Two electrons and a fixed charge of 1.5, lowest ³Pᵉ state: a lower bound from the local energy, built term by term

Electrons 1 and 2 move around a fixed nucleus of charge 1.5. Their distances from it are a and b, and from each other u, and ∇ acts on the coordinates of both. E is the lowest level with orbital angular momentum 1 and even parity. In atomic units
  H = −∇²/2 + V, with V = −3/(2a) − 3/(2b) + 1/u.
A large variational calculation gives E ≈ −0.354917 (computed), and the continuum for this symmetry starts at −0.28125 (the symmetry rules out s orbitals). The task is to prove a lower bound without a basis set.

The configurations are |a − b| ≤ u ≤ a + b. The cosines of the triangle's angles at 1, 2 and the nucleus are c₁ = (a² + u² − b²)/(2au), c₂ = (b² + u² − a²)/(2bu) and c = (a² + b² − u²)/(2ab). The Cartesian coordinates x₁, y₁, x₂, y₂ are measured from the nucleus. The lowest state with angular momentum 0 about the z axis is unique and has no nodes beyond those that its symmetry forces, so it is χ times a function of a, b and u that is symmetric in a and b, where χ = x₁y₂ − y₁x₂. As ∇²χ = 0, ∇²(χf) = χΔf, where Δf = ∇²f + 2∇χ·∇f/χ. Then
  |∇a|² = 1, |∇b|² = 1, |∇u|² = 2, ∇a·∇b = 0, ∇a·∇u = c₁, ∇b·∇u = c₂, Δa = 4/a, Δb = 4/b, Δu = 8/u.

The local energy of φ = χ exp(−S) is
  W = Hφ/φ = V + ΔS/2 − |∇S|²/2.
For any state ψ of this form, integration by parts gives ⟨ψ|H − W|ψ⟩ = ∫|∇ψ − ψ∇φ/φ|²/2 ≥ 0, so E ≥ inf W (Barta's inequality). Here S must be finite inside the region. It may have cusps, but no kink across a surface, which would add a delta function to W. W is concave in the coefficients of S, so optimizing them is a convex problem with one constraint for each configuration, and only a few constraints are active. Adding a multiple of f to S changes W at the rate Δf/2 − ∇S·∇f. It can raise the best bound by at most its coefficient times the sum of these rates, weighted by the active constraints' Lagrange multipliers. Limits are for ε → 0⁺. Where W diverges, the constraint is that its leading coefficient is not negative, and the rates are those of that coefficient. The rates use the printed coefficients. Multipliers and optimized values are only computed. The multipliers add up to 1, apart from those where W diverges, and negligible ones are left out. “Proved” means that W ≥ the bound, with its denominators cleared, was verified rigorously for all configurations by Bernstein subdivision. Proved bounds are rounded down, and the gaps and their percentages come from the bounds and E as printed.

Start with S = α(a + b) + βu, for which
  W = (4α − 3)/(2a) + (4α − 3)/(2b) + (4β + 1)/u − α² − β² − αβc₁ − αβc₂.
With β = 0 and α = 0.75, E ≥ −0.57 is proved, which leaves a gap of 0.22 to the computed E.
At the optimum, the active constraints are:
  (1) a = 1/ε + 5, b = 5, u = 1/ε (electron 1 far away, in line on the same side of the nucleus): W → −α² − β² + 0.4α − 0.3, multiplier 1
  (2) a = 5 + ε, b = ε, u = 5 (electron 2 at the nucleus, in line on the same side of the nucleus): εW → 2α − 3/2, multiplier 0.55
Constraint (1) lies on a = 1/ε + b, u = 1/ε, where
  W → (4α − 3)/(2b) − (α + β)²/2 − (α − β)²/2.

Each new term comes from a scan of simple ones, with constants sized from the variational wave function. Every candidate in turn is added, with all the coefficients roughly optimized, and one is picked by how much of the gap it closes, with a penalty for a long Δf. The other candidates shown are sampled afterwards, favouring those that gain, but leaving out any that beat it or nearly tie. Pairs of the candidates shown are tried too, though some may be skipped. A pair is kept only if it looks clearly better than those tried that include the term picked and have no tiny coefficient. The search also tries dropping a term that it added earlier, or changing any constant in it. These tries are reported only when they are adopted.

Round 1. About 120 candidates are tried for a term γf, including these:
  f = ab/(a + b), Δf = 4a/(b(a + b)) + 4b/(a(a + b)) − 6a/(a + b)² − 6b/(a + b)² + 4ab/(a + b)³.
  f = ab/(a + b + u), Δf = (a³ − 3a²b + 3a²u − 3ab² + b³ + 3b²u)/(abu(a + b + u)).
  f = (a − u)²/(30 + a + u)³ + (b − u)²/(30 + b + u)³.
  f = u²/(10 + a + b)², Δf = 20/(10 + a + b)² − 8u²/(a(10 + a + b)³) − 8u²/(b(10 + a + b)³) − 8u(c₁ + c₂)/(10 + a + b)³ + 12u²/(10 + a + b)⁴.
  f = ln(10 + a) + ln(10 + b), Δf = 4/(a(10 + a)) − 1/(10 + a)² + 4/(b(10 + b)) − 1/(10 + b)².
  f = (b − u)/(10 + a) + (a − u)/(10 + b), Δf = 4/(b(10 + a)) − 8/(u(10 + a)) − 4(b − u)/(a(10 + a)²) + 2c₁/(10 + a)² + 2(b − u)/(10 + a)³ + 4/(a(10 + b)) − 8/(u(10 + b)) − 4(a − u)/(b(10 + b)²) + 2c₂/(10 + b)² + 2(a − u)/(10 + b)³.
The rates are left out, because not all their weighted sums are reliable.
With all the coefficients optimized again:
  f | best γ | bound
  ab/(a + b) | 0.16 | −0.462
  ab/(a + b + u) | 0.33 | −0.451
  (a − u)²/(30 + a + u)³ + (b − u)²/(30 + b + u)³ | no gain (meaning under about 1% of what is left to gain)
  u²/(10 + a + b)² | no gain
  ln(10 + a) + ln(10 + b) | 6.8 | −0.405
  (b − u)/(10 + a) + (a − u)/(10 + b) | no gain
Keep ln(10 + a) + ln(10 + b), so that S = α(a + b) + βu + γ(ln(10 + a) + ln(10 + b)).
With γ = 7, β = −0.04 and α = 0.13, E ≥ −0.407 is proved, which leaves a gap of 0.052.
At the optimum, the active constraints are:
  (1) a = 3.5, b = 3.3, u = 6.8 (in line on opposite sides of the nucleus): multiplier 0.53
  (2) a = 11.61, b = 1.77, u = 9.84 (in line on the same side of the nucleus): multiplier 0.47
Constraint (1) lies on a = 0.5u + 0.5ℓ, b = 0.5u − 0.5ℓ for some ℓ, where
  W = (4β + 1)/u + 4γ/((10 + 0.5u + 0.5ℓ)(u + ℓ)) − γ/(2(10 + 0.5u + 0.5ℓ)²) + 8γ/((20 + u − ℓ)(u − ℓ)) − 2γ/(20 + u − ℓ)² + (4α − 3)/(u + ℓ) + (4α − 3)/(u − ℓ) − (α + β + γ/(10 + 0.5u + 0.5ℓ))²/2 − (α + β + 2γ/(20 + u − ℓ))²/2.

Round 2. About 110 candidates are tried for a term δf, including these:
  f = ab/(a + b + u).
  f = abu/(20 + a + b + u)².
  f = ln(30 + a² + b² + u²), Δf = 12(100 + 3a² + 3b² + 2u²)/(30 + a² + b² + u²)².
  f = b²/(3 + a + u) + a²/(3 + b + u).
  f = (b − u)/(2 + a) + (a − u)/(2 + b), Δf = 4/(b(2 + a)) − 8/(u(2 + a)) − 4(b − u)/(a(2 + a)²) + 2c₁/(2 + a)² + 2(b − u)/(2 + a)³ + 4/(a(2 + b)) − 8/(u(2 + b)) − 4(a − u)/(b(2 + b)²) + 2c₂/(2 + b)² + 2(a − u)/(2 + b)³.
With all the coefficients optimized again:
  f | rates at (1), (2) | weighted sum | best δ | bound
  ab/(a + b + u) | −0.0057, 0.13 | 0.058 | 0.34 | −0.394
  abu/(20 + a + b + u)² | −0.0044, 0.018 | 0.0061 | 1.1 | −0.400
  ln(30 + a² + b² + u²) | −0.092, 0.040 | −0.030 | −0.80 | −0.382
  b²/(3 + a + u) + a²/(3 + b + u) | 0.19, −0.99 | −0.36 | −0.13 | −0.375
  (b − u)/(2 + a) + (a − u)/(2 + b) | 0.25, −0.38 | −0.046 | −0.090 | −0.402
Keep b²/(3 + a + u) + a²/(3 + b + u), so that S = α(a + b) + βu + γ(ln(10 + a) + ln(10 + b)) + δ(b²/(3 + a + u) + a²/(3 + b + u)).
With δ = −0.13, γ = 2.5, β = −0.11 and α = 0.53, E ≥ −0.3757 is proved, which leaves a gap of 0.021.
At the optimum, the active constraints are:
  (1) a = 6.42, b = 2.16, u = 6.54 (84° apart as seen from the nucleus): multiplier 0.94
  (2) a = 1/ε + 5, b = 5, u = 1/ε + 10 (electron 1 far away, in line on opposite sides of the nucleus): multiplier 0.06
Constraint (2) lies on a = 1/ε + 0.5ℓ, b = 0.5ℓ, u = 1/ε + ℓ for some ℓ, where
  W → (4α − 4δ − 3)/ℓ − (α + β + δ)²/2 + 4γ/(ℓ(10 + 0.5ℓ)) − γ/(2(10 + 0.5ℓ)²) − (α + β − 2δ + γ/(10 + 0.5ℓ))²/2.

Round 3. About 110 candidates are tried for a term ηf, including these:
  f = ln(30 + (a − b)²), Δf = 8(a − b)/(a(30 + (a − b)²)) − 8(a − b)/(b(30 + (a − b)²)) + 4/(30 + (a − b)²) − 8(a − b)²/(30 + (a − b)²)².
  f = ab/(30 + a + b)², Δf = 4a/(b(30 + a + b)²) + 4b/(a(30 + a + b)²) − 12a/(30 + a + b)³ − 12b/(30 + a + b)³ + 12ab/(30 + a + b)⁴.
  f = (b − u)³/(2 + a)² + (a − u)³/(2 + b)².
  f = ln(10 + (a − b)²), Δf = 8(a − b)/(a(10 + (a − b)²)) − 8(a − b)/(b(10 + (a − b)²)) + 4/(10 + (a − b)²) − 8(a − b)²/(10 + (a − b)²)².
  f = ab/(a + b).
  f = ln(200 + u²), Δf = 20/(200 + u²) − 8u²/(200 + u²)².
With all the coefficients optimized again:
  f | rates at (1), (2) | weighted sum | best η | bound
  ln(30 + (a − b)²) | −0.055, 0 | −0.052 | −0.053 | −0.3732
  ab/(30 + a + b)² | 0.00035, 0 | 0.00033 | 4.7 | −0.3736
  (b − u)³/(2 + a)² + (a − u)³/(2 + b)² | −0.31, 2.4 | −0.15 | −0.0034 | −0.3744
  ln(10 + (a − b)²) | −0.13, 0 | −0.12 | −0.014 | −0.3740
  ab/(a + b) | 0.0296, −0.447 | 0.0010 | no gain
  ln(200 + u²) | 0.0093, 0 | 0.0087 | 1.1 | −0.3693
Keep ln(200 + u²), so that S = α(a + b) + βu + γ(ln(10 + a) + ln(10 + b)) + δ(b²/(3 + a + u) + a²/(3 + b + u)) + η ln(200 + u²).
With η = 1, δ = −0.14, γ = 2.4, β = −0.16 and α = 0.53, E ≥ −0.3697 is proved, which leaves a gap of 0.015.
At the optimum, the active constraints are:
  (1) a = 10.52, b = 2.66, u = 11.04 (94° apart as seen from the nucleus): multiplier 0.57
  (2) a = 4.32, b = 1.95, u = 4.48 (82° apart as seen from the nucleus): multiplier 0.43

Round 4. About 100 candidates are tried for a term ζf, including these:
  f = ln(5 + a + b − u), Δf = 4/(a(5 + a + b − u)) + 4/(b(5 + a + b − u)) − 8/(u(5 + a + b − u)) − 2(2 − c₁ − c₂)/(5 + a + b − u)².
  f = ln(2 + a + b − u), Δf = 4/(a(2 + a + b − u)) + 4/(b(2 + a + b − u)) − 8/(u(2 + a + b − u)) − 2(2 − c₁ − c₂)/(2 + a + b − u)².
  f = u²/(a + b), Δf = 20/(a + b) − 4u²/(a(a + b)²) − 4u²/(b(a + b)²) − 4u(c₁ + c₂)/(a + b)² + 4u²/(a + b)³.
  f = ln(3 + a + b), Δf = 4/(a(3 + a + b)) + 4/(b(3 + a + b)) − 2/(3 + a + b)².
  f = ab/(a + b).
  f = ln(20 + a + b + u), Δf = 4/(a(20 + a + b + u)) + 4/(b(20 + a + b + u)) + 8/(u(20 + a + b + u)) − 2(2 + c₁ + c₂)/(20 + a + b + u)².
  f = au/(3 + a + u) + bu/(3 + b + u).
With all the coefficients optimized again:
  f | rates at (1), (2) | weighted sum | best ζ | bound
  ln(5 + a + b − u) | −0.010, −0.022 | −0.015 | −0.074 | −0.3684
  ln(2 + a + b − u) | −0.035, −0.064 | −0.047 | −0.021 | −0.3683
  u²/(a + b) | −0.18, 0.53 | 0.13 | 0.020 | −0.3673
  ln(3 + a + b) | −0.018, 0.021 | −0.0012 | −0.17 | −0.3692
  ab/(a + b) | −0.0503, 0.0659 | −0.00033 | no gain
  ln(20 + a + b + u) | −0.0128, 0.0174 | 0.00019 | no gain
  au/(3 + a + u) + bu/(3 + b + u) | −0.17, 0.17 | −0.024 | −0.20 | −0.3652
Keep au/(3 + a + u) + bu/(3 + b + u), so that S = α(a + b) + βu + γ(ln(10 + a) + ln(10 + b)) + δ(b²/(3 + a + u) + a²/(3 + b + u)) + η ln(200 + u²) + ζ(au/(3 + a + u) + bu/(3 + b + u)).
With ζ = −0.2, η = 0.6, δ = −0.18, γ = 2, β = −0.1 and α = 0.66, E ≥ −0.3655 is proved, which leaves a gap of 0.011.
At the optimum, the active constraints are:
  (1) a = 5.1, b = 2.3, u = 5 (74° apart as seen from the nucleus): multiplier 0.64
  (2) a = 13.2, b = 2.2, u = 14.4 (119° apart as seen from the nucleus): multiplier 0.34
  (3) a = 1/ε + 4, b = 4, u = 1/ε + 8 (electron 1 far away, in line on opposite sides of the nucleus): multiplier 0.02

Round 5. About 90 candidates are tried for a term κf, including these:
  f = b(a − u)/(10 + a + u) + a(b − u)/(10 + b + u).
  f = (a − u)²/(3 + a + u)³ + (b − u)²/(3 + b + u)³.
  f = au/(3 + a + u)² + bu/(3 + b + u)².
  f = au/(30 + a + u)² + bu/(30 + b + u)².
  f = au/(50 + a + b + u) + bu/(50 + a + b + u).
  f = ln(30 + a²) + ln(30 + b²), Δf = 10/(30 + a²) − 4a²/(30 + a²)² + 10/(30 + b²) − 4b²/(30 + b²)².
With all the coefficients optimized again:
  f | rates at (1), (2), (3) | weighted sum | best κ | bound
  b(a − u)/(10 + a + u) + a(b − u)/(10 + b + u) | −0.10, 0.36, −0.35 | 0.051 | 0.021 | −0.3644
  (a − u)²/(3 + a + u)³ + (b − u)²/(3 + b + u)³ | 0.0027, −0.00017, 0 | 0.0017 | 0.41 | −0.3646
  au/(3 + a + u)² + bu/(3 + b + u)² | −0.0057, 0.0018, 0 | −0.0030 | −0.34 | −0.3644
  au/(30 + a + u)² + bu/(30 + b + u)² | 0.0012, −0.0013, 0 | 0.00033 | 5.9 | −0.3636
  au/(50 + a + b + u) + bu/(50 + a + b + u) | 0.050, −0.097, −0.42 | −0.0094 | −0.078 | −0.3646
  ln(30 + a²) + ln(30 + b²) | 0.024, 0.0042, −0.048 | 0.016 | 0.46 | −0.3603
Keep ln(30 + a²) + ln(30 + b²), so that S = α(a + b) + βu + γ(ln(10 + a) + ln(10 + b)) + δ(b²/(3 + a + u) + a²/(3 + b + u)) + η ln(200 + u²) + ζ(au/(3 + a + u) + bu/(3 + b + u)) + κ(ln(30 + a²) + ln(30 + b²)).
With κ = 0.5, ζ = −0.18, η = 1, δ = −0.2, γ = 2.4, β = −0.131 and α = 0.555, E ≥ −0.3606 is proved, which leaves a gap of 0.0057.
At the optimum, the active constraints are:
  (1) a = 7.5, b = 2.96, u = 8.17 (92° apart as seen from the nucleus): multiplier 0.66
  (2) a = 4.23, b = 2.4, u = 3.71 (61° apart as seen from the nucleus): multiplier 0.22
  (3) a = 7.85, b = 1.45, u = 9.3 (in line on opposite sides of the nucleus): multiplier 0.09
  (4) a = 2.6, b = 0.6, u = 3.2 (in line on opposite sides of the nucleus): multiplier 0.03

Round 6. About 60 candidates are tried for a term νf, including these:
  f = ab/(3 + a + b)², Δf = 4a/(b(3 + a + b)²) + 4b/(a(3 + a + b)²) − 12a/(3 + a + b)³ − 12b/(3 + a + b)³ + 12ab/(3 + a + b)⁴.
  f = ln(5 + (a − b)²), Δf = 8(a − b)/(a(5 + (a − b)²)) − 8(a − b)/(b(5 + (a − b)²)) + 4/(5 + (a − b)²) − 8(a − b)²/(5 + (a − b)²)².
  f = ab/(a + b + u).
  f = ln(30 + (a − b)²).
  f = ln(5 + a + b + u), Δf = 4/(a(5 + a + b + u)) + 4/(b(5 + a + b + u)) + 8/(u(5 + a + b + u)) − 2(2 + c₁ + c₂)/(5 + a + b + u)².
One more from the sample is left out, because its weighted sum of rates is unreliable.
With all the coefficients optimized again:
  f | rates at (1), (2), (3), (4) | weighted sum | best ν | bound
  ab/(3 + a + b)² | −0.0047, −0.0049, 0.021, 0.13 | 0.0016 | 0.17 | −0.3602
  ln(5 + (a − b)²) | −0.11, −0.021, −0.28, −1.1 | −0.14 | −0.0093 | −0.3593
  ab/(a + b + u) | −0.041, −0.066, 0.24, 0.90 | 0.0070 | 0.022 | −0.3602
  ln(30 + (a − b)²) | −0.023, 0.031, −0.16, −0.24 | −0.030 | −0.080 | −0.3586
  ln(5 + a + b + u) | −0.022, 0.043, −0.017, 0.24 | 0.00061 | no gain
Keep ln(30 + (a − b)²), so that S = α(a + b) + βu + γ(ln(10 + a) + ln(10 + b)) + δ(b²/(3 + a + u) + a²/(3 + b + u)) + η ln(200 + u²) + ζ(au/(3 + a + u) + bu/(3 + b + u)) + κ(ln(30 + a²) + ln(30 + b²)) + ν ln(30 + (a − b)²).
With ν = −0.08, κ = 0.34, ζ = −0.16, η = 0.95, δ = −0.162, γ = 1.9, β = −0.1251 and α = 0.591, E ≥ −0.3587 is proved, which leaves a gap of 0.0038.

In all, S = 0.591(a + b) − 0.1251u + 1.9(ln(10 + a) + ln(10 + b)) − 0.162(b²/(3 + a + u) + a²/(3 + b + u)) + 0.95 ln(200 + u²) − 0.16(au/(3 + a + u) + bu/(3 + b + u)) + 0.34(ln(30 + a²) + ln(30 + b²)) − 0.08 ln(30 + (a − b)²)
gives E ≥ −0.3587. The gap is 1.8% of the first one, and 5.1% of the binding energy. Optimized, all the terms give −0.3586, and leaving out one that was added earlier would give:
  without ln(10 + a) + ln(10 + b): −0.400
  without b²/(3 + a + u) + a²/(3 + b + u): −0.392
  without ln(200 + u²): −0.3636
  without au/(3 + a + u) + bu/(3 + b + u): −0.3647
  without ln(30 + a²) + ln(30 + b²): −0.3642